Raising a lower bound a few operators at a time: one C–H σ bond and one C–Se π bond of selenoformaldehyde with its C–H4 bond stretched to 1.75 Å

Selenoformaldehyde (CH₂Se, SMILES C=[Se]), with its C–H4 bond stretched from 1.08 to 1.75 Å. Bond lengths in Å: C–Se 1.74. We keep 4 electrons in 4 atom-centred combinations of RHF/def2-SVP orbitals, and freeze the other 38. They are 1 = sp(C→H4), 2 = s(H4), 3 = p(C), 4 = p(Se).

Let a_p and b_p remove an up and a down electron from orbital p, and E_pq = a_p†a_q + b_p†b_q. Then H = Σ h_pq E_pq + ½ Σ (pq|rs) (E_pq E_rs − δ_qr E_ps) is defined by these rounded integrals, with h_pq = h_qp and (pq|rs) = (qp|rs) = (rs|pq). Any others are set to zero. That can drop small repulsion integrals, apart from their mean field, which we add to h. With that and the rounding, this H is only a model of the active space. Energies are in millihartree.
h11 = −1547, h22 = −1243, h33 = −1451, h44 = −1105, h12 = −147, h34 = −86
(11|11) = 667, (11|22) = 348, (11|33) = 549, (11|44) = 254, (22|22) = 658, (22|33) = 277, (22|44) = 174, (33|33) = 602, (33|44) = 271, (44|44) = 433
(12|12) = 9, (13|13) = 45, (14|14) = 2, (23|23) = 2, (34|34) = 5
(11|12) = −9, (11|34) = −14, (22|12) = 2, (22|34) = −2, (33|12) = −15, (33|34) = −10, (44|12) = −6
(13|14) = −5

E₀ is the lowest energy of this finite-basis H for 4 electrons with total spin 0. ⟨H⟩ is linear in the moments γ_pq = ⟨E_pq⟩ and Γ(pq|rs) = ⟨E_pq E_rs⟩ − δ_qr γ_ps, the spin-free one- and two-electron reduced density matrices (RDMs). As H is real, we can take the state to be real, with γ_pq = γ_qp and Γ(pq|rs) = Γ(rs|pq) = Γ(qp|sr). Minimizing ⟨H⟩ over all values of the moments that meet a chosen set of necessary conditions is a semidefinite program, and gives a lower bound (the variational 2-RDM method, or bootstrap).

Our operators are the excitations E_pq, the triplet excitations M_pq = √6 b_p†a_q, the singlet pairs S_pq = b_q a_p + b_p a_q, the triplet pairs T_pq = √6 a_q a_p, the hole pairs S† and T†, and c_p = √2 a_p and c†. The square roots only clear fractions. Averaging a state over all directions of its spin leaves γ and Γ unchanged, so we always do so, for trial states too. Then γ and Γ determine the averages of our operators' products. Normal ordering gives
⟨E_pq†E_rs⟩ = δ_pr γ_qs + Γ(qp|rs)
⟨M_pq†M_rs⟩ = 3δ_pr γ_qs − Γ(qp|rs) − 2Γ(qs|rp)
⟨S_pq†S_rs⟩ = Γ(pr|qs) + Γ(ps|qr)
⟨T_pq†T_rs⟩ = Γ(pr|qs) − Γ(ps|qr)
For holes, add 2δ_pq w_rs + 2δ_rs w_pq − δ_ps w_rq − δ_rq w_ps to each Γ(pq|rs), where w = δ − γ.

The N-representability conditions that we impose are:
- Sum rules, two for the number of electrons and one for the total spin: R = Σ γ_pp − 4, R_pq = Σ_r Γ(pq|rr) − 3γ_pq and V_pq = Σ_r Γ(pr|rq) are zero.
- Box bounds: 0 ≤ γ_pp ≤ 2, 0 ≤ Γ(pp|qq) ≤ 4, and any other γ is within ±1 and Γ within ±2.
- ⟨A†A⟩ ≥ 0 for each single operator A above.
- The square O†O has ⟨O†O⟩ ≥ 0 for every real combination O of the operators in a chosen basis, so that their moment matrix ⟨A†B⟩ is positive semidefinite. It has a block for each type of operator, and the constant 1 counts as type E. Complete blocks give the P (S, T), Q (S†, T†) and G (E, M) conditions.

This H is small enough to diagonalize, so we do that first. To make a trial state, we take the main kets of the exact lowest state, and optimize and round their amplitudes. This trial state, which we don't normalize, gives an upper bound. In its kets, pq creates the singlet pair a_p†b_q† + a_q†b_p†, and pp creates a_p†b_p†.
ψ = 50|12 34⟩ + 35|12 44⟩ + 31|11 34⟩ + 30|22 34⟩ + 29|11 44⟩ + 22|12 33⟩ + 18|22 44⟩ + 17|22 33⟩ + 13|11 33⟩ + 5|13 24⟩
Its energy is U ≈ −3832.236, and its correlation energy, counted from the determinant of its most occupied natural orbitals, is 69. The orbitals hold 1.03, 0.97, 0.88 and 1.12 electrons. By the gap we mean U minus the lower bound, and by a gain or loss a rise or fall of the lower bound. We also solve with complete blocks beforehand, and use that bound and E₀ to judge our progress and decide when to stop.

We start from an empty basis, and add 24 operators by a quick search that, after each solve, takes the candidate with the highest estimated gain per operator. That gives this basis:
Block E: E11, E12, E21, E22, E33, E44
Block M: M13, M14, M31, M33, M34, M41, M43, M44
Block S: all but S12, S13 and S14
Block S†: S11†, S12†, S22†
The bound is then −3857.78.

At each step we look for single operators or small groups that would rule out the current minimizer, and shortlist them, mainly by cheap estimates that use ψ. We try each candidate by solving again, and keep the one that raises the bound most per operator. Those that we show or work through are picked afterwards: the winner, and a sample that favours large gains and violations. Choices are made before rounding, and ties or very near ties are broken arbitrarily. Gains, losses and computed bounds follow from the rounded gaps, so a very small gain or loss shows as zero. Moments, matrix entries, weights and other diagnostics are each rounded from unrounded values, so they can disagree in the last digits, or show as zero when small. Numbers are computed in floating point unless they are called proved. Proved bounds are rounded outwards, and the windows between them come from the printed numbers, as do percentages. By the minimizer we mean the optimal moments, taken near their analytic centre if they aren't unique.

The dual solution is a certificate: it writes ⟨H⟩ as the bound plus nonnegative terms, such as weighted squares. A term's slack is its value in ψ, so the slacks add up to the gap and show where the bound, or ψ, falls short. In a tight certificate, an operator's square can therefore have a large weight only if the operator nearly annihilates ψ. A certificate's split into squares isn't unique, so squares that we quote in different places can come from different splits. If a square averages to −v at the minimizer, forcing it up to zero should raise the bound by about kv²/2, where k is its stiffness. A new operator often gains more than that, since it allows other squares too. One extra solve gives the stiffness of every square: 1/k = gᵀ(∇²Φ)⁻¹g, where g is the gradient of that average with respect to the independent moments, and Φ = −μ Σ log det is the interior-point solver's barrier, summed over the blocks and scalar inequalities, at the central path's point with μ = gap/200.

Step 1. The gap is 25.54. We try 22 candidates, and show 11.
Slack in each block or other part of the certificate, leaving out any that rounds to zero: single operators 10.9, E 4.9, M 5.6, S 4.0, S† 0.1.
Terms with most slack, taking at most one from each block: the square of S13 with weight 30 has 11; the square of E11 − 0.66 E44 − 0.42 E12 + 0.39 E22 + … with weight 65 has 3.6.
(a) The minimizer has Γ(12|34) = 0 (0.72 in ψ; coefficient 0 in ⟨H⟩) and Γ(12|43) = 0 (0.88 in ψ; coefficient 0 in ⟨H⟩). For A = M41, B = M32, C = M31 and D = M42,
⟨A†A⟩ = 3γ11 − 2Γ(11|44) − Γ(14|41) = 0.85
⟨A†B⟩ = −2Γ(12|34) − Γ(14|32) = 0, ⟨B†B⟩ = 3γ22 − 2Γ(22|33) − Γ(23|32) = 1.03
⟨A†C⟩ = −2Γ(11|34) − Γ(13|41) = −1.33, ⟨B†C⟩ = 3γ12 − 2Γ(12|33) − Γ(13|32) = 1.43, ⟨C†C⟩ = 3γ11 − 2Γ(11|33) − Γ(13|31) = 2.22
⟨A†D⟩ = 3γ12 − 2Γ(12|44) − Γ(14|42) = 1.30, ⟨B†D⟩ = −2Γ(22|34) − Γ(23|42) = −1.22, ⟨C†D⟩ = −2Γ(12|43) − Γ(13|42) = 0, ⟨D†D⟩ = 3γ22 − 2Γ(22|44) − Γ(24|42) = 1.70
So O = A − 0.9B + 0.8C − 0.8D has ⟨O†O⟩ = −3.8, against 0.08 in ψ.
Adding M32 and M42 would give the enlarged matrix the lowest eigenvalue −1.3, whose eigenvector's square has stiffness 0.024, which suggests a gain of 0.02. They gain 0.02, though neither helps alone.
(b) The minimizer has Γ(13|31) = −0.87 (−0.51 in ψ; coefficient 45 in ⟨H⟩, counting every term with this moment) and Γ(13|41) = −0.27 (−0.46 in ψ; coefficient −10 in ⟨H⟩). For A = M34, B = M33 and C = M11,
⟨A†A⟩ = 3γ44 − 2Γ(33|44) − Γ(34|43) = 1.04
⟨A†B⟩ = 3γ34 − 3Γ(33|34) = 1.50, ⟨B†B⟩ = 3γ33 − 3Γ(33|33) = 2.16
⟨A†C⟩ = −Γ(11|34) − 2Γ(13|41) = −0.26, ⟨B†C⟩ = −Γ(11|33) − 2Γ(13|31) = 0.87, ⟨C†C⟩ = 3γ11 − 3Γ(11|11) = 2.07
So O = A − 0.8B + 0.4C has ⟨O†O⟩ = −0.41, against 0.30 in ψ.
Adding M11 would give eigenvalue −0.25 and stiffness 25, so we expect 0.78. It gains 9.60.
Gains from other candidates: E34 → 0.01; E43 → 0.00; M22 → 9.60; M42 → 0.00; S12 → 2.25; S14 → 0.00; S33† → 0.00; T23 and T24 → 0.09; T13† and T14† → 0.09.
We keep M11, which flips the spin in sp(C→H4).

Step 2. The gap is 15.94. We try 22 candidates, and show 9.
(a) The minimizer has Γ(12|43) = 0 (0.88 in ψ; coefficient 0 in ⟨H⟩). For A = M41, B = M42 and C = M31,
⟨A†A⟩ = 3γ11 − 2Γ(11|44) − Γ(14|41) = 0.94
⟨A†B⟩ = 3γ12 − 2Γ(12|44) − Γ(14|42) = 1.22, ⟨B†B⟩ = 3γ22 − 2Γ(22|44) − Γ(24|42) = 1.52
⟨A†C⟩ = −2Γ(11|34) − Γ(13|41) = −1.37, ⟨B†C⟩ = −2Γ(12|43) − Γ(13|42) = 0, ⟨C†C⟩ = 3γ11 − 2Γ(11|33) − Γ(13|31) = 2.09
So O = A − 0.6B + 0.5C has ⟨O†O⟩ = −0.82, against 0.23 in ψ.
Adding M42 would give eigenvalue −0.53 and stiffness 0.040, so we expect 0.01. It gains 0.00. The new minimizer satisfies this square mainly by moving Γ(14|42) from −0.45 to 0.26.
(b) The minimizer has Γ(23|23) = −0.19 (0.00 in ψ; coefficient 2 in ⟨H⟩), Γ(11|22) = 0.68, Γ(12|21) = 0.68, Γ(12|22) = 0.42, Γ(13|23) = 0, Γ(22|22) = 0.23 and Γ(33|33) = 0.19. For O = S22 + 0.6 S33 − 0.5 S12,
⟨O†O⟩ = 2Γ(22|22) + 0.72Γ(33|33) + 0.25[Γ(11|22) + Γ(12|21)] + 2.4Γ(23|23) − 2Γ(12|22) − 1.2Γ(13|23) = 0.46 + 0.14 + 0.34 − 0.46 − 0.84 + 0.00 = −0.36, against 0.14 in ψ.
Adding S12 would give eigenvalue −0.30 and stiffness 0.038, so we expect less than 0.01. It gains 1.74.
Gains from other candidates: E34 → 0.06; E43 → 0.00; M12 → 0.00; M24, M32 and M42 → 0.17; M32 and M42 → 0.00; S33†, S34† and S44† → 1.42; S34† → 0.00.
We keep S12, which takes a singlet pair from sp(C→H4) and s(H4). To see why S22 and S12 go together, note that S22|22 34⟩ = S12|12 34⟩. These kets have amplitudes 30 and 50 in ψ, so they cancel in S22 − 0.6 S12. Its square averages to 0.0063 in ψ, against 0.54 for S22 alone. The new certificate has S12 in the square of S22 − 0.69 S12 + 0.12 S11, with weight 35, and its cross terms with S12 supply −12 of the coefficient −18 of Γ(11|12) in ⟨H⟩.

Step 3. The gap is 14.20. We try 22 candidates, and show 6.
Slack by part: single operators 0.2, E 3.3, M 7.1, S 3.5, S† 0.1.
The off-diagonal moments that lower the minimizer's energy most, relative to ψ, are Γ(13|31) = −0.70 (−0.51 in ψ; coefficient 45 in ⟨H⟩), Γ(13|13) = −0.13 (0.00 in ψ; coefficient 45 in ⟨H⟩) and Γ(12|33) = 0.84 (0.80 in ψ; coefficient −30 in ⟨H⟩).
The minimizer has Γ(14|24) = −0.20 (0.00 in ψ; coefficient 0 in ⟨H⟩) and Γ(13|23) = −0.25 (0.00 in ψ; coefficient 0 in ⟨H⟩). For A = S44†, B = S34†, C = S12† and D = S33†,
⟨A†A⟩ = 4 − 4γ44 + 2Γ(44|44) = 0.19
⟨A†B⟩ = −2γ34 + 2Γ(34|44) = −0.64, ⟨B†B⟩ = 2 − γ33 − γ44 + Γ(33|44) + Γ(34|43) = 1.45
⟨A†C⟩ = 2Γ(14|24) = −0.39, ⟨B†C⟩ = Γ(13|24) + Γ(14|23) = −0.33, ⟨C†C⟩ = 2 − γ11 − γ22 + Γ(11|22) + Γ(12|21) = 1.38
⟨A†D⟩ = 2Γ(34|34) = 0.47, ⟨B†D⟩ = −2γ34 + 2Γ(33|34) = −0.99, ⟨C†D⟩ = 2Γ(13|23) = −0.51, ⟨D†D⟩ = 4 − 4γ33 + 2Γ(33|33) = 0.75
So O = A + 0.9B + 0.6C + 0.6D has ⟨O†O⟩ = −0.72, against 0.50 in ψ.
Adding S33†, S34† and S44† would give eigenvalue −0.85 and stiffness 1.3, so we expect 0.47. They gain 4.33, and separately they gain 1.99, 0.09 and 0.18.
Other candidates:
add | lowest eigenvector of the enlarged matrix | eigenvalue −v | eigenvector's square in ψ | k | kv²/2 | gain
M23 | 0.6 M23 − 0.5 M41 − 0.4 M31 + 0.4 M13 + … | −0.81 | 0.24 | 0.066 | 0.02 | 0.00
M32, M42 | 0.5 M41 − 0.5 M32 − 0.5 M42 + 0.4 M31 + … | −1.2 | 0.10 | 0.015 | 0.01 | 0.04
S33† | 0.6 S12† + 0.5 S22† + 0.5 S33† + 0.4 S11† | −0.37 | 0.20 | 13 | 0.89 | 1.99
S34†, S44† | 0.7 S44† + 0.5 S12† + 0.5 S22† + 0.3 S34† + … | −0.63 | 0.005 | 1.7 | 0.34 | 2.48
T13, T14, T23 | 0.7 T13 − 0.6 T23 − 0.5 T14 | −0.45 | 0.30 | 0.044 | <0.01 | 0.00
We keep S33†, which puts a singlet pair into p(C).

Step 4. The gap is 12.21. We try 22 candidates, and show 9.
Terms with most slack: the square of M33 − 0.92 M34 + 0.53 M43 − 0.25 M11 + … with weight 36 has 3.4; the square of E11 − 0.84 E22 − 0.68 E12 + 0.47 E21 + … with weight 73 has 2.9.
(a) The minimizer has Γ(14|23) = 0.30 (0.00 in ψ; coefficient 0 in ⟨H⟩) and Γ(14|24) = 0.12 (0.00 in ψ; coefficient 0 in ⟨H⟩). For A = M41, B = M31, C = M24 and D = M14,
⟨A†A⟩ = 3γ11 − 2Γ(11|44) − Γ(14|41) = 0.94
⟨A†B⟩ = −2Γ(11|34) − Γ(13|41) = −1.38, ⟨B†B⟩ = 3γ11 − 2Γ(11|33) − Γ(13|31) = 2.06
⟨A†C⟩ = −3Γ(14|24) = −0.36, ⟨B†C⟩ = −Γ(13|24) − 2Γ(14|23) = −0.90, ⟨C†C⟩ = 3γ44 − 2Γ(22|44) − Γ(24|42) = 2.01
⟨A†D⟩ = −3Γ(14|14) = 0.04, ⟨B†D⟩ = −3Γ(13|14) = −0.22, ⟨C†D⟩ = −2Γ(12|44) − Γ(14|42) = −1.37, ⟨D†D⟩ = 3γ44 − 2Γ(11|44) − Γ(14|41) = 1.26
So O = A + 0.9B + 0.8C + 0.7D has ⟨O†O⟩ = −1.6, against 0.54 in ψ.
Adding M24 would give eigenvalue −0.66 and stiffness 0.063, so we expect 0.01. It gains 0.00.
(b) The minimizer has Γ(24|24) = 0.09 (0.00 in ψ; coefficient 0 in ⟨H⟩) and Γ(14|24) = 0.12 (0.00 in ψ; coefficient 0 in ⟨H⟩). For A = S22†, B = S44† and C = S12†,
⟨A†A⟩ = 4 − 4γ22 + 2Γ(22|22) = 0.62
⟨A†B⟩ = 2Γ(24|24) = 0.19, ⟨B†B⟩ = 4 − 4γ44 + 2Γ(44|44) = 0.24
⟨A†C⟩ = −2γ12 + 2Γ(12|22) = −0.91, ⟨B†C⟩ = 2Γ(14|24) = 0.24, ⟨C†C⟩ = 2 − γ11 − γ22 + Γ(11|22) + Γ(12|21) = 1.39
So O = A − 0.9B + 0.7C has ⟨O†O⟩ = −0.42, against 0.27 in ψ.
Adding S44† would give eigenvalue −0.28 and stiffness 35, so we expect 1.4. It gains 1.98.
Gains from other candidates: E34 → 0.53; M23 → 0.00; M32 and M42 → 0.35; S14 → 0.00; S34† → 1.44; T13†, T14† and T24† → 0.00; T14†, T23† and T24† → 0.00.
We keep S44†, which puts a singlet pair into p(Se). Note that S44†|12 33⟩ = S33†|12 44⟩. These kets have amplitudes 22 and 35 in ψ, so they cancel in S44† − 0.63 S33†. Its square averages to 0.013 in ψ, against 0.32 for S44† alone. The new certificate has S44† in the square of S44† − 0.64 S33† + 0.12 S11† − 0.12 S22† + …, with weight 33.

Step 5. The gap is 10.23. We try 22 candidates, and show 9.
(a) The minimizer has Γ(12|43) = 0 (0.88 in ψ; coefficient 0 in ⟨H⟩) and Γ(12|34) = 0 (0.72 in ψ; coefficient 0 in ⟨H⟩). For A = E11, B = E12, C = E34 and D = E43,
⟨A†A⟩ = γ11 + Γ(11|11) = 1.32
⟨A†B⟩ = γ12 + Γ(11|12) = 1.35, ⟨B†B⟩ = γ22 + Γ(12|21) = 1.69
⟨A†C⟩ = Γ(11|34) = 0.96, ⟨B†C⟩ = Γ(12|43) = 0, ⟨C†C⟩ = γ44 + Γ(34|43) = 1.85
⟨A†D⟩ = Γ(11|34) = 0.96, ⟨B†D⟩ = Γ(12|34) = 0, ⟨C†D⟩ = Γ(34|34) = 0.24, ⟨D†D⟩ = γ33 + Γ(34|43) = 1.63
So O = A − 0.7B − 0.4C − 0.4D has ⟨O†O⟩ = −0.64, against 0.32 in ψ.
Adding E34 and E43 would give eigenvalue −0.63 and stiffness 0.034, so we expect 0.01. They gain 2.04, though neither helps alone.
(b) The minimizer has Γ(12|43) = 0 (0.88 in ψ; coefficient 0 in ⟨H⟩). For A = E11, B = E12 and C = E34,
⟨A†A⟩ = γ11 + Γ(11|11) = 1.32
⟨A†B⟩ = γ12 + Γ(11|12) = 1.35, ⟨B†B⟩ = γ22 + Γ(12|21) = 1.69
⟨A†C⟩ = Γ(11|34) = 0.96, ⟨B†C⟩ = Γ(12|43) = 0, ⟨C†C⟩ = γ44 + Γ(34|43) = 1.85
So O = A − 0.7B − 0.5C has ⟨O†O⟩ = −0.24, against 0.41 in ψ.
Adding E34 would give eigenvalue −0.42 and stiffness 0.094, so we expect 0.01. It gains 0.00. The new minimizer satisfies this square mainly by moving Γ(12|43) from 0 to 1.33.
Gains from other candidates: E43 → 0.00; M12 → 0.00; M23 and M24 → 0.59; M42 → 0.00; S13 and S14 → 1.48; S34† → 0.36; T14†, T23† and T24† → 0.00.
We keep E34 and E43.

Step 6. The gap is 8.19. We try 22 candidates, and show 7.
Slack by part: single operators 0.4, E 1.7, M 4.4, S 1.2, S† 0.5.
(a) The minimizer has Γ(23|24) = 0.11 (0.00 in ψ; coefficient 0 in ⟨H⟩) and Γ(13|24) = 0.19 (0.00 in ψ; coefficient 0 in ⟨H⟩). For A = S22†, B = S12†, C = S33† and D = S34†,
⟨A†A⟩ = 4 − 4γ22 + 2Γ(22|22) = 0.64
⟨A†B⟩ = −2γ12 + 2Γ(12|22) = −0.93, ⟨B†B⟩ = 2 − γ11 − γ22 + Γ(11|22) + Γ(12|21) = 1.40
⟨A†C⟩ = 2Γ(23|23) = −0.01, ⟨B†C⟩ = 2Γ(13|23) = −0.01, ⟨C†C⟩ = 4 − 4γ33 + 2Γ(33|33) = 0.79
⟨A†D⟩ = 2Γ(23|24) = 0.22, ⟨B†D⟩ = Γ(13|24) + Γ(14|23) = 0.38, ⟨C†D⟩ = −2γ34 + 2Γ(33|34) = −1.02, ⟨D†D⟩ = 2 − γ33 − γ44 + Γ(33|44) + Γ(34|43) = 1.44
So O = A + 0.8B − 0.8C − 0.8D has ⟨O†O⟩ = −0.64, against 0.093 in ψ.
Adding S34† would give eigenvalue −0.27 and stiffness 16, so we expect 0.58. It gains 0.52.
(b) The minimizer has Γ(13|42) = 0 (−0.40 in ψ; coefficient 0 in ⟨H⟩) and Γ(14|32) = 0 (−0.39 in ψ; coefficient 0 in ⟨H⟩). For A = M43, B = M21 and C = M34,
⟨A†A⟩ = 3γ33 − 2Γ(33|44) − Γ(34|43) = 0.48
⟨A†B⟩ = −Γ(12|43) − 2Γ(13|42) = −0.96, ⟨B†B⟩ = 3γ11 − 2Γ(11|22) − Γ(12|21) = 0.97
⟨A†C⟩ = −3Γ(34|34) = −0.75, ⟨B†C⟩ = −Γ(12|34) − 2Γ(14|32) = −0.66, ⟨C†C⟩ = 3γ44 − 2Γ(33|44) − Γ(34|43) = 1.19
So O = A + 0.8B + 0.7C has ⟨O†O⟩ = −1.6, against 0.61 in ψ.
Adding M21 would give eigenvalue −1.1 and stiffness 0.0064, so we expect less than 0.01. It gains 0.00. The new minimizer satisfies this square mainly by moving Γ(13|42) from 0 to −0.49.
Gains from other candidates: E13 and E14 → 0.19; M12 → 0.00; M12 and M21 → 1.68; M23 → 0.00; S13 → 0.00.
We keep M12 and M21. The operator M21 + M11 puts an electron into the bonding combination of s(H4) and sp(C→H4), φ2 + φ1 (where φ_p is orbital p), which already holds 1.91 electrons. So its square averages to only 0.24 in ψ, against 1.0 for M21 alone. The new certificate has M21 in the square of M11 − 0.77 M12 + 0.74 M21 + 0.3 M44 + …, with weight 17, and its cross terms with M21 supply −7.7 of the coefficient −12 of Γ(12|44) in ⟨H⟩.

Step 7. The gap is 6.51. We try 21 candidates, and show 10.
Terms with most slack: the square of M43 − 0.98 M34 + 0.74 M33 − 0.74 M11 + … with weight 15 has 1.4; the square of E22 − 0.66 E11 + 0.57 E12 − 0.47 E21 + … with weight 123 has 1.1; the square of S33 − 0.59 S34 + 0.52 S11 + 0.22 S44 + … with weight 16 has 0.6.
Off the diagonal, the energy is lowered most by Γ(13|31) = −0.64 (−0.51 in ψ; coefficient 45 in ⟨H⟩), Γ(13|13) = −0.06 (0.00 in ψ; coefficient 45 in ⟨H⟩) and Γ(12|33) = 0.806 (0.797 in ψ; coefficient −30 in ⟨H⟩).
add | eigenvector | −v | in ψ | k | kv²/2 | gain
E31, E42 | 0.8 E42 + 0.6 E31 | −0.043 | 0.035 | 48 | 0.04 | 0.04
M23 | 0.6 M23 + 0.5 M13 + 0.5 M41 + 0.2 M31 + … | −0.15 | 0.20 | 0.093 | <0.01 | 0.00
M23, M32, M42 | 0.5 M41 − 0.4 M32 + 0.4 M23 + 0.3 M31 + … | −0.27 | 0.18 | 0.048 | <0.01 | 0.27
M32 | 0.5 M32 − 0.5 M31 + 0.5 M14 − 0.3 M13 + … | −0.10 | 0.22 | 0.12 | <0.01 | 0.00
M32, M42 | 0.6 M32 − 0.5 M41 + 0.4 M42 − 0.4 M31 + … | −0.20 | 0.13 | 0.16 | <0.01 | 0.11
S13 | 0.7 S13 − 0.6 S23 + 0.4 S24 | −0.051 | 0.069 | 110 | 0.14 | 0.48
S13, S14 | 0.6 S13 + 0.5 S24 − 0.4 S23 − 0.3 S14 | −0.10 | 0.032 | 48 | 0.24 | 1.08
S14 | 0.9 S24 − 0.3 S23 − 0.3 S14 | −0.033 | 0.047 | 840 | 0.46 | 0.61
S14†, S23†, S24† | 0.9 S24† + 0.4 S14† + 0.2 S23† | −0.053 | 0.038 | 720 | 1.0 | 0.78
S14†, S24† | 0.9 S24† + 0.5 S14† | −0.031 | 0.055 | 1100 | 0.53 | 0.47
We keep S14, which takes a singlet pair from sp(C→H4) and p(Se). The operator S14 − S24 takes an electron from the antibonding combination of sp(C→H4) and s(H4), φ1 − φ2, which holds only 0.09 electrons. So its square averages to only 0.12 in ψ, against 0.68 for S14 alone. The new certificate has S14 in the square of S24 − 0.38 S14 − 0.36 S23, with weight 30.

Step 8. The gap is 5.90. We try 16 candidates, and show 10.
(a) The minimizer has Γ(13|31) = −0.609 (−0.51 in ψ; coefficient 45 in ⟨H⟩), Γ(24|42) = −0.696 (−0.60 in ψ; coefficient 0 in ⟨H⟩), Γ(12|34) = 0.748 (0.720 in ψ; coefficient 0 in ⟨H⟩), Γ(11|33) = 0.862, Γ(14|32) = −0.443 and Γ(22|44) = 1.037. For O = S13 − 0.9 S24,
⟨O†O⟩ = [Γ(11|33) + Γ(13|31)] + 0.81[Γ(22|44) + Γ(24|42)] − 1.8[Γ(12|34) + Γ(14|32)] = 0.253 + 0.276 − 0.549 = −0.020, against 0.13 in ψ.
Adding S13 would give eigenvalue −0.018 and stiffness 720, so we expect 0.12. It gains 0.47.
(b) The minimizer has Γ(13|24) = 0.12 (0.00 in ψ; coefficient 0 in ⟨H⟩) and Γ(14|23) = 0.12 (0.00 in ψ; coefficient 0 in ⟨H⟩). For A = M32, B = M14, C = M13 and D = M31,
⟨A†A⟩ = 3γ22 − 2Γ(22|33) − Γ(23|32) = 1.378
⟨A†B⟩ = −2Γ(13|24) − Γ(14|23) = −0.3553, ⟨B†B⟩ = 3γ44 − 2Γ(11|44) − Γ(14|41) = 1.378
⟨A†C⟩ = −3Γ(13|23) = 0.051, ⟨B†C⟩ = 3γ34 − 2Γ(11|34) − Γ(13|41) = 1.255, ⟨C†C⟩ = 3γ33 − 2Γ(11|33) − Γ(13|31) = 1.528
⟨A†D⟩ = 3γ12 − 2Γ(12|33) − Γ(13|32) = 1.492, ⟨B†D⟩ = −3Γ(13|14) = −0.008, ⟨C†D⟩ = −3Γ(13|13) = 0.143, ⟨D†D⟩ = 3γ11 − 2Γ(11|33) − Γ(13|31) = 1.979
So O = A + 0.9B − 0.7C − 0.7D has ⟨O†O⟩ = −0.018, against 0.58 in ψ.
Adding M32 would give eigenvalue −0.0068 and stiffness 0.073, so we expect less than 0.01. It gains 0.00.
(c) The minimizer has Γ(13|42) = −0.420 (−0.400 in ψ; coefficient 0 in ⟨H⟩), γ11 = 1.03 and γ22 = 0.97. For O = E42 + 0.8 E31,
⟨O†O⟩ = [γ22 + Γ(24|42)] + 0.64[γ11 + Γ(13|31)] + 1.6Γ(13|42) = 0.274 + 0.269 − 0.672 = −0.129, against 0.058 in ψ.
Adding E31 and E42 would give eigenvalue −0.080 and stiffness 110, so we expect 0.35. They gain 0.34, though neither helps alone.
Gains from other candidates: E13 and E24 → 0.34; M23 → 0.00; S13†, S14† and S24† → 0.07; S14†, S23† and S24† → 0.19; S34† → 0.01; T14, T23 and T24 → 0.00; T13†, T14† and T23† → 0.00.
We keep S13, which takes a singlet pair from sp(C→H4) and p(C). The operator S13 − S23 takes an electron from the antibonding combination of sp(C→H4) and s(H4), φ1 − φ2, which holds only 0.09 electrons. So its square averages to only 0.088 in ψ, against 0.36 for S13 alone. The new certificate has S13 in the square of S13 − 0.37 S23 − 0.24 S14 − 0.09 S24, with weight 38, and its cross terms with S13 supply −28 of the coefficient −30 of Γ(12|33) in ⟨H⟩.

Step 9. The gap is 5.43. We try 15 candidates, and show 8.
(a) The minimizer has Γ(13|31) = −0.59 (−0.51 in ψ; coefficient 45 in ⟨H⟩), Γ(24|42) = −0.67 (−0.60 in ψ; coefficient 0 in ⟨H⟩), Γ(13|42) = −0.428 (−0.400 in ψ; coefficient 0 in ⟨H⟩), γ22 = 0.97, γ33 = 0.88, γ44 = 1.12, Γ(13|24) = 0.11 and Γ(24|24) = −0.04. For O = E13 + 0.8 E24 − 0.2 E42,
⟨O†O⟩ = [γ33 + Γ(13|31)] + 0.64[γ44 + Γ(24|42)] + 0.04[γ22 + Γ(24|42)] + 1.6Γ(13|42) − 0.4Γ(13|24) − 0.32Γ(24|24) = 0.290 + 0.288 + 0.012 − 0.685 − 0.044 + 0.013 = −0.126, against 0.073 in ψ.
Adding E13, E24 and E42 would give eigenvalue −0.077 and stiffness 0.43, so we expect less than 0.01. They gain 1.49, though none of them helps alone.
(b) The minimizer has γ11 = 1.03. For O = E42 + 0.8 E31,
⟨O†O⟩ = [γ22 + Γ(24|42)] + 0.64[γ11 + Γ(13|31)] + 1.6Γ(13|42) = 0.300 + 0.282 − 0.685 = −0.103, against 0.058 in ψ.
Adding E31 and E42 would give eigenvalue −0.067 and stiffness 810, so we expect 1.8. They gain 1.51, though neither helps alone.
(c) The minimizer has Γ(12|43) = 0.98 (0.88 in ψ; coefficient 0 in ⟨H⟩) and Γ(23|32) = −0.29 (−0.36 in ψ; coefficient 2 in ⟨H⟩). For A = T14, B = T23 and C = T24,
⟨A†A⟩ = Γ(11|44) − Γ(14|41) = 1.647
⟨A†B⟩ = Γ(12|43) − Γ(13|42) = 1.410, ⟨B†B⟩ = Γ(22|33) − Γ(23|32) = 1.190
⟨A†C⟩ = Γ(12|44) − Γ(14|42) = 1.52, ⟨B†C⟩ = Γ(22|34) − Γ(23|42) = 1.22, ⟨C†C⟩ = Γ(22|44) − Γ(24|42) = 1.71
So O = A − B − 0.2C has ⟨O†O⟩ = −0.035, against 0.34 in ψ.
Adding T14, T23 and T24 would give eigenvalue −0.018 and stiffness 160, so we expect 0.03. They gain 0.04.
Gains from other candidates: E13 and E24 → 1.49; M24, M32 and M42 → 0.03; M32 → 0.00; S34† → 0.05; T13†, T14† and T23† → 0.04.
We keep E31 and E42.

Step 10. The gap is 3.92. We try 12 candidates, and show 7.
Off the diagonal, the energy is lowered most by Γ(13|13) = −0.035 (0.000 in ψ; coefficient 45 in ⟨H⟩) and Γ(13|31) = −0.537 (−0.511 in ψ; coefficient 45 in ⟨H⟩).
add | eigenvector | −v | in ψ | k | kv²/2 | gain
E13 | 0.8 E42 + 0.6 E31 − 0.1 E13 | −0.0036 | 0.039 | 0.78 | <0.01 | 0.00
E13, E24 | 0.6 E42 − 0.5 E13 − 0.5 E24 + 0.4 E31 | −0.049 | 0.035 | 0.020 | <0.01 | 0.00
E14, E24 | 0.7 E42 + 0.6 E31 − 0.3 E24 − 0.3 E14 | −0.013 | 0.040 | 0.13 | <0.01 | 0.00
E24 | 0.8 E42 + 0.6 E31 − 0.07 E24 | −0.0024 | 0.038 | 2.4 | <0.01 | 0.00
E32 | 0.7 E31 + 0.7 E42 − 0.1 E32 | −0.0023 | 0.034 | 20000 | 0.05 | 0.06
M24, M32, M42 | 0.5 M42 + 0.5 M32 − 0.4 M41 + 0.4 M14 + … | −0.0074 | 0.078 | 0.081 | <0.01 | 0.00
S34† | 0.5 S22† − 0.5 S34† − 0.4 S44† − 0.4 S33† + … | −0.052 | 0.0089 | 68 | 0.09 | 0.10
We keep S34†, which puts a singlet pair into p(C) and p(Se). The operator S34† + 0.9 S33† puts an electron into the bonding combination of p(Se) and p(C), φ4 + 0.9φ3, which already holds 1.88 electrons. So its square averages to only 0.16 in ψ, against 1.4 for S34† alone. The new certificate has S34† in the square of S34† + 0.86 S33† + 0.81 S44† + 0.3 S11† + …, with weight 3.5.

With 13 operators added, the bound is −3836.06 and the gap is 3.82. We stop here, because little is left to gain in this way.

To judge what completing one block would gain, we can add up kv²/2 over the negative eigenvectors that it would have at the last minimizer:
block | lowest eigenvalue | Σ kv²/2 | gain
E | −0.045 | <0.01 | 0.36
M | 0 | 0 | 0.00
S† | 0 | 0 | 0.00
T | 0 | 0 | 0.00
T† | 0 | 0 | 0.00
Completing every block, which gives all of P, Q and G, would leave a gap of 3.24. Adding the T1 and T2 conditions as well, ⟨O†O + OO†⟩ ≥ 0 for every cubic O, would leave 0.397.

For a proof in whole numbers, we take the conditions that we chose, and leave out operators or split blocks wherever that loses little. We then search for whole numbers near their sum-of-squares certificate for 20⟨H⟩, by lattice reduction and simulated annealing, having found nothing good enough for 10⟨H⟩. Each Gram matrix Z below is given by its lower triangle. It is positive semidefinite, since in Gaussian elimination every pivot is positive, and so Σ Z_AB ⟨A†B⟩ ≥ 0.

E22: 3031
E44: −1113 2324
E11: −897 −1041 1364
E33: −1179 −243 726 795
E12: 1287 −83 −708 −595 646
E21: −1238 171 608 546 −599 561
E43: 290 −973 487 236 −34 −6 439
E34: −16 589 −386 −224 101 −71 −276 184
Pivots: 3031, 1915, 118, 1.7, 0.28, 0.36, 0.14, 0.17

E42: 389
E31: 322 267
Pivots: 389, 0.46

M43: 356
M33: 96 335
M21: 129 −53 182
M34: −58 −208 65 160
M44: −106 145 −54 −66 150
M12: 40 −145 5 98 −101 142
M11: 35 34 115 −2 29 −80 124
Pivots: 356, 309, 110, 22, 0.17, 3.2, 0.03

S33: 558
S12: −56 192
S34: −303 8 181
S22: −12 −161 21 158
S11: 152 −145 −64 95 145
S44: 76 0 −60 0 10 34
Pivots: 558, 186, 14, 15, 0.15, 0.07

S13: 304
S23: −217 156
S24: 210 −151 151
S14: −185 132 −131 115
Pivots: 304, 1.1, 4.8, 0.22

S12†: 465
S11†: 363 315
S22†: 362 257 303
S33†: 56 73 22 57
S34†: −8 14 −21 35 26
Pivots: 465, 32, 0.47, 14, 0.08

Single squares, with |O|² = O†O: 919|T12|²
Sum rules: −18261 R + 4688 R11 − 464 R12 + 3138 R22 + 4604 R33 − 326 R34 + 2417 R44 + 70 V11 − 358 V12 − 511 V22 + 395 V33 + 302 V34 − 29 V44
Subtract the averages of all these from 20⟨H⟩. For example, these coefficients of 20⟨H⟩ split as follows:
γ12: −5880 = −3892 (E) − 480 (M) − 2900 (S†) + 1392 (sum rules)
γ34: −3440 = −2394 (E) − 1884 (M) − 140 (S†) + 978 (sum rules)
Γ(11|12): −360 = −200 (E) − 210 (M) − 580 (S) + 1452 (S†) − 822 (sum rules)
Γ(11|34): −560 = 202 (E) − 66 (M) − 370 (S) − 326 (sum rules)
Γ(12|21): 180 = 1207 (E) − 324 (M) + 192 (S) + 465 (S†) − 919 (single squares) − 441 (sum rules)
Γ(12|33): −600 = −98 (E) + 396 (M) − 434 (S) − 464 (sum rules)
Γ(12|44): −240 = 176 (E) + 310 (M) − 262 (S) − 464 (sum rules)
Γ(13|31): 900 = 267 (E) − 136 (M) + 304 (S) + 465 (sum rules)
Γ(13|41): −200 = −132 (M) − 370 (S) + 302 (sum rules)
Γ(33|34): −400 = 24 (E) + 672 (M) − 1212 (S) + 140 (S†) − 24 (sum rules)
The remainder is −76726 + Γ(33|33), which by the box bounds is at least −76726.
So E₀ ≥ −76726/20. The computed bound was −3836.06, so this shorter proof gives up 0.24.

With the trial state, we have proved −3836.30 ≤ E₀ ≤ −3832.23, a window of 4.07, or 5.9% of ψ's correlation energy. Our earlier diagonalization gave E₀ ≈ −3832.49, so the lower bound is off by 3.81 and the upper by 0.26.